Density-matrix bounds for LiBH₂ as its B–H bonds stretch, (4e, 8o)

The model geometry is planar C2v, with these bond lengths in Å: Li–B 2.19; each B–H 1.23. Angle: H1–B–H2 109°. From there B–H1 and B–H2 are set to r = 1, 1.23, 1.5, 1.8, 2.1, 2.5 and 3.1 Å, the pieces moving rigidly. At each point H is the Coulomb Hamiltonian of 4 electrons in the 8 natural orbitals of a ¹A₁ CASSCF/cc-pVDZ solution, with 3 inner orbitals (3 a₁) kept full. This finite model is defined by its integrals in double precision, and its lower bounds say nothing about the continuum.

Orbitals at 1.23 Å (C2v labels; main atomic weights; outer means beyond the valence shells):
1 (b₂): σ(B–H); H 1s 51%, B 2p 48%
2 (a₁): σ(B–H); H 1s 51%, B 2p 28%
3 (a₁): σ*(B–H); H 1s 47%, B 2s 29%
4 (b₂): σ*(B–H); B 2p 48%, H 1s 47%
5 (b₂): outer
6 (a₁): outer H s
7 (b₁): B 2pπ
8 (b₁): outer H p

E(r) is H's lowest singlet eigenvalue, in millihartree (mEh) from −33.213 hartree. The correlation energy will mean its depth below the restricted Hartree–Fock solution of H that is reached from Φ, the closed-shell determinant of these orbitals with most weight in that state. How do the lower bounds hold up along this path, and do MP2 or coupled cluster fall below them?

Energy bounds are rounded outwards (lower ones down, upper ones up), and MP2, CCSD and CCSD(T) energies towards E. The bounds' gaps, and the percentages that follow, come from the printed numbers.

⟨H⟩ is linear in the one- and two-electron density matrices (the moments), so its minimum under conditions that every state obeys is a lower bound, here certified in interval arithmetic. The minimizing moments are called the optimum. With annihilators a, occupations n = a†a and their total N, ⟨B†B⟩ ≥ 0 for any linear combination B of monomials aa (D), a†a† (Q) or a†a (G). For aaa (T1) or a†aa (T2), the three-electron terms cancel in ⟨B†B + BB†⟩ ≥ 0. The moments are spin-invariant, and obey the sum rules ⟨X(N − 4)⟩ = ⟨XS_z⟩ = 0 for X = 1 or a†a.

Full CI gives the trial state Ψ (¹A₁), which is numerically exact, so the gaps below are the lower bounds' own slack.
r | natural occupations | weight of Φ | correlation energy | E ≤
1 Å | 1.98 1.98 0.01 0.01 0.01 0.01 0.01 0.00 | 0.98 | 40.9 | 17.128
1.23 Å | 1.97 1.97 0.02 0.02 0.01 0.01 0.01 0.00 | 0.97 | 47.1 | −47.548
1.5 Å | 1.96 1.95 0.04 0.03 0.01 0.01 0.01 0.00 | 0.96 | 56.2 | −14.037
1.8 Å | 1.92 1.92 0.08 0.06 0.01 0.01 0.00 0.00 | 0.92 | 69.1 | 53.604
2.1 Å | 1.86 1.86 0.15 0.11 0.00 0.00 0.00 0.00 | 0.87 | 86.7 | 115.167
2.5 Å | 1.72 1.72 0.32 0.23 0.01 0.01 0.00 0.00 | 0.74 | 123 | 170.851
3.1 Å | 1.45 1.41 0.62 0.50 0.01 0.01 0.00 0.00 | 0.50 | 198 | 209.704

Lower bounds, with each gap as a share of the correlation energy:
r | DQ | DQG | DQG+T1 | DQG+T1+T2
1 Å | −24.9 (103%) | 15.05 (5.1%) | 15.698 (3.5%) | 17.104 (0.059%)
1.23 Å | −92.1 (95%) | −49.62 (4.4%) | −48.942 (3.0%) | −47.581 (0.070%)
1.5 Å | −61.8 (85%) | −16.15 (3.8%) | −15.489 (2.6%) | −14.083 (0.082%)
1.8 Å | 1.2 (76%) | 51.57 (2.9%) | 52.203 (2.0%) | 53.551 (0.077%)
2.1 Å | 53.4 (71%) | 113.11 (2.4%) | 113.818 (1.6%) | 115.107 (0.069%)
2.5 Å | 74.4 (78%) | 168.73 (1.7%) | 169.639 (0.99%) | 170.820 (0.025%)
3.1 Å | 46.4 (82%) | 206.73 (1.5%) | 208.664 (0.53%) | 209.677 (0.014%)
mean seconds | 0.2 | 0.3 | 0.7 | 3.5

Next is the DQG optimum, uncertified. An eigenvalue is the least value of a condition's mean square over B with coefficients of norm 1 (– if above −10⁻⁵).
r | DQG gap | largest difference from Ψ's occupations | T1 eigenvalue | T2 eigenvalue | gap closed by T1
1 Å | 2.078 | 0.0037 | −0.0032 | −0.0046 | 31%
1.23 Å | 2.072 | 0.0035 | −0.0029 | −0.0042 | 33%
1.5 Å | 2.113 | 0.0034 | −0.0021 | −0.0044 | 31%
1.8 Å | 2.034 | 0.0048 | −0.0026 | −0.0061 | 31%
2.1 Å | 2.057 | 0.0056 | −0.0045 | −0.010 | 34%
2.5 Å | 2.121 | 0.011 | −0.011 | −0.024 | 43%
3.1 Å | 2.974 | 0.017 | −0.044 | −0.075 | 65%

At 1.23 Å, Ψ has the leading weights |22000000⟩ 0.972, |11110000⟩ 0.0069, |02020000⟩ 0.0035 (digits are occupations of that point's natural orbitals, in order). The DQG optimum violates T2, for example on orbitals 1, 2 [σ(B–H)], 3 [σ*(B–H)] and 5 [outer]. Take B₁ = a†₃↓a₅↑a₂↑ and B₂ = a†₂↓a₂↑a₁↑ (braces are anticommutators).
rounded mean of | Ψ | DQG
{B₁†, B₁} = n₂↑(1−n₃↓)n₅↑ + (1−n₂↑)n₃↓(1−n₅↑) = n₃↓ − n₂↑n₃↓ + n₂↑n₅↑ − n₃↓n₅↑ | 0.0074 | 0.0092
{B₂†, B₂} = n₁↑n₂↑(1−n₂↓) + (1−n₁↑)(1−n₂↑)n₂↓ | 0.0008 | −0.0001
{B₁†, B₂} = −[n₂↑ + (1−n₂↑)]a†₂↓a†₅↑a₃↓a₁↑ = −a†₂↓a†₅↑a₃↓a₁↑ | 0.0017 | 0.0020
The last column's −0.0001 for B₂ is already impossible, and the cross term makes it worse. For B = B₁ − 3B₂, ⟨B†B + BB†⟩ = 0.0092 − 9×0.0001 − 6×0.0020 = −0.0037, against 0.0044 in Ψ. Alone, this 2×2 block gives E ≥ −49.60, closing 1.0% of the gap.

At 3.1 Å, where the DQG gap is largest in mEh, Ψ has the leading weights |22000000⟩ 0.497, |11110000⟩ 0.194, |20200000⟩ 0.120. The DQG optimum violates T1, for example on orbitals 2 [σ(Li–B, B–H)] and 3, 4 [σ*(B–H)]. Take B₁ = a₄↓a₄↑a₂↑ and B₂ = a₃↓a₃↑a₂↑.
rounded mean of | Ψ | DQG
{B₁†, B₁} = n₂↑n₄↑n₄↓ + (1−n₂↑)(1−n₄↑)(1−n₄↓) = 1 − n₂↑ − n₄↑ − n₄↓ + n₂↑n₄↑ + n₂↑n₄↓ + n₄↑n₄↓ | 0.207 | 0.202
{B₂†, B₂} = n₂↑n₃↑n₃↓ + (1−n₂↑)(1−n₃↑)(1−n₃↓) | 0.032 | 0.005
{B₁†, B₂} = [n₂↑ + (1−n₂↑)]a†₄↑a†₄↓a₃↓a₃↑ = a†₄↑a†₄↓a₃↓a₃↑ | 0.070 | 0.083
In the last column the cross term's size exceeds the Cauchy–Schwarz limit √(0.202×0.005) = 0.032. For B = B₁ − 2B₂, ⟨B†B + BB†⟩ = 0.202 + 4×0.005 − 4×0.083 = −0.110, against 0.055 in Ψ. Alone, this 2×2 block gives E ≥ 206.99, closing 8.7% of the gap.

That optimum also violates T2, for example on orbitals 2 [σ(Li–B, B–H)] and 3, 4 [σ*(B–H)]. Take B₁ = a†₃↓a₄↑a₂↓ and B₂ = a†₄↓a₃↑a₂↓.
rounded mean of | Ψ | DQG
{B₁†, B₁} = n₂↓(1−n₃↓)n₄↑ + (1−n₂↓)n₃↓(1−n₄↑) = n₃↓ − n₂↓n₃↓ + n₂↓n₄↑ − n₃↓n₄↑ | 0.213 | 0.198
{B₂†, B₂} = n₂↓n₃↑(1−n₄↓) + (1−n₂↓)(1−n₃↑)n₄↓ | 0.039 | 0.004
{B₁†, B₂} = −[n₂↓ + (1−n₂↓)]a†₄↑a†₄↓a₃↓a₃↑ = −a†₄↑a†₄↓a₃↓a₃↑ | −0.070 | −0.083
In the last column the cross term's size exceeds the Cauchy–Schwarz limit √(0.198×0.004) = 0.028. For B = B₁ + 2B₂, ⟨B†B + BB†⟩ = 0.198 + 4×0.004 − 4×0.083 = −0.118, against 0.089 in Ψ. Alone, this 2×2 block gives E ≥ 206.98, closing 8.4% of the gap.

MP2, CCSD (iterated from the CISD amplitudes) and CCSD(T) are floating-point values for the same H, on the restricted Hartree–Fock solution that Φ relaxes to. A value below a lower bound is marked with the first rung that shows it. Unmarked values lie above E.
r | HOMO–LUMO gap (hartree) | MP2 | CCSD | CCSD(T)
1 Å | 0.90 | 27.6 | 17.248 | 17.161
1.23 Å | 0.82 | −34.2 | −47.381 | −47.497
1.5 Å | 0.73 | 3.9 | −13.77 | −13.951
1.8 Å | 0.59 | 78.8 | 54.04 | 53.722
2.1 Å | 0.46 | 150.7 | 115.82 | 115.211
2.5 Å | 0.35 | 229.3 | 173.6 | 170.11 < DQG+T1+T2
3.1 Å | 0.23 | 301.8 | 208.28 < DQG+T1 | 197.4 < DQG
CCSD(T) is below this H's exact energy at 2.5 Å and 3.1 Å, at 3.1 Å by at least 209.677 − 197.4 = 12.277 mEh (6.2% of the correlation energy). CCSD is below this H's exact energy at 3.1 Å, by at least 209.677 − 208.28 = 1.397 mEh (0.71% of the correlation energy).

One point's lower bound and another's upper bound enclose E(3.1 Å) − E(1.23 Å), which the trial energies put at 257.252.
conditions | at least | at most | width over that
DQG | 206.73 − (−47.548) = 254.278 | 209.704 − (−49.62) = 259.324 | 2.0%
DQG+T1 | 208.664 − (−47.548) = 256.212 | 209.704 − (−48.942) = 258.646 | 0.95%
DQG+T1+T2 | 209.677 − (−47.548) = 257.225 | 209.704 − (−47.581) = 257.285 | 0.023%
DQG proves that 1.23 Å is the lowest of these points in this orbital space, whereas DQ cannot rule out 1.5 Å.